Two qubits with XY exchange, and one mode with rotating-wave coupling

With Pauli matrices X, Y, Z and an untruncated oscillator a, in units of a's quantum,
H = 0.5(Z₁ + Z₂) − 0.5(X₁X₂ + Y₁Y₂) + a†a + [(0.8X₂ − 0.8iY₂)a† + h.c.].
Bound the ground energy E from below, by sums of squares and by constraints on the ground state's moments.

Bounds are rounded outwards (lower ones down, upper ones up). Gaps and percentages come from the printed numbers.

H is real and commutes with Z₁Z₂(−1)^(a†a). A Ritz state with up to 2 quanta gives E ≤ −1.88679622, which is S ≈ 0.887 below the uncoupled level at −1.000. Dropping the square A†A with A = 0.8X₂ − 0.8iY₂ + a leaves −1.28 + 0.5Z₁ − 0.78Z₂ − 0.5(X₁X₂ + Y₁Y₂), so E ≥ −2.9044, a gap of 1.1 S.

Any other squares A†A may be dropped too, if what remains acts on the qubits alone. Letting A combine a, a† and qubit operators of the same symmetry gives −2.2212, closing 67% of that gap. Further terms in A, the best pair first, with the runners-up in brackets:
Z₂a and Z₂a†: −1.88679623, 99.999999% closed (in their place, the pair with Z₁Z₂a would reach about −1.93478088 and that with X₁X₂a −2.12916003).

Pruned and rounded, such a certificate is H = R + Σ Qᵢⱼvᵢ†vⱼ, with Q positive semidefinite and given by its lower triangle:
v = (X₁, X₂, iY₂, X₁Z₂, iY₁Z₂, a, a†, Z₂a, Z₂a†),
Q = [0.063; −0.148, 0.573; −0.087, −0.015, 0.346; 0, 0.078, −0.078, 0.142; 0.062, −0.225, −0.01, −0.141, 0.204; 0.003, 0.261, −0.273, 0.103, −0.1, 0.345; −0.1, 0.237, 0.14, 0, −0.1, −0.005, 0.161; −0.003, −0.15, 0.162, 0.097, −0.1, −0.16, 0.005, 0.333; −0.1, 0.237, 0.14, 0, −0.1, −0.005, 0.16, 0.005, 0.161].
Expanding reproduces H's terms with oscillators, here up to adjoints:
X₂a: 0.261 + 0.237 + 0.162 + 0.14 = 0.8
iY₂a: 0.15 + 0.237 + 0.273 + 0.14 = 0.8
a†a: 0.345 + 0.161 + 0.333 + 0.161 = 1
X₁a: 0.003 − 0.1 + 0.097 = 0
iY₁a: 0.1 − 0.1 = 0
X₁Z₂a: −0.003 − 0.1 + 0.103 = 0
iY₁Z₂a: 0.1 − 0.1 = 0
a²: −0.005 + 0.005 = 0
Z₂a²: −0.005 + 0.005 = 0
Z₂a†a: −2·0.16 + 2·0.16 = 0
What remains is R = −1.65 + 0.218Z₁ + 0.15Z₂ − 0.048X₁X₂ − 0.05Y₁Y₂ + 0.124Z₁Z₂, whose lowest eigenvalue gives E ≥ −1.895. This short version closes 99% of the first gap.

Allowing every A that is linear in the oscillator is the same as minimizing ⟨H⟩ over moments of degree 2 with all ⟨A†A⟩ ≥ 0, and gives −1.88679623. An eigenstate also has ⟨[H, O]⟩ = 0.
A ground state has ⟨O†[H, O]⟩ ≥ 0 as well, since O cannot lower its energy. One case limits the fourth moment:
O = a²: ⟨1.6X₂a†²a − 1.6iY₂a†²a + 2a†²a²⟩ ≤ 0.

With O running over the products whose commutator fits the degree, and ⟨Oᵢ†[H, Oⱼ]⟩ a positive matrix, these constraints leave the bound at −1.88679623, a gap of 1.1e-8 S, both at degree 2 (27 moments, 30 ms) and at degree 4 (65 moments, 50 ms). The solver's residuals are bounded with the ground state's ‖aᵏψ‖ ≤ 1.6ᵏ, which follows from taking those powers for O. Maximizing ⟨H⟩ under all the constraints gives E ≤ −1.8867962 with no trial state.

With ⟨H⟩ held below the Ritz bound, the squares and commutators of degree 4, with the limits on fourth moments, enclose these moments of the equal mixture of ground states:
moment | optimum with squares of degree 2 (uncertified) | proved
⟨Z₁⟩ | −0.719 | [−0.7192, −0.7191]
⟨Z₂⟩ | within 1e-4 of 0 | [−0.0001, 0.0001]
⟨X₁X₂⟩ | 0.530 | [0.5299, 0.5300]
⟨Y₁Y₂⟩ | 0.530 | [0.5299, 0.5300]
⟨X₂a⟩ | −0.424 | [−0.4241, −0.4239]
⟨iY₂a⟩ | −0.424 | [−0.4241, −0.4239]
⟨a²⟩ | within 1e-4 of 0 | [−0.0001, 0.0001]
⟨a†a⟩ | 0.360 | [0.3595, 0.3596]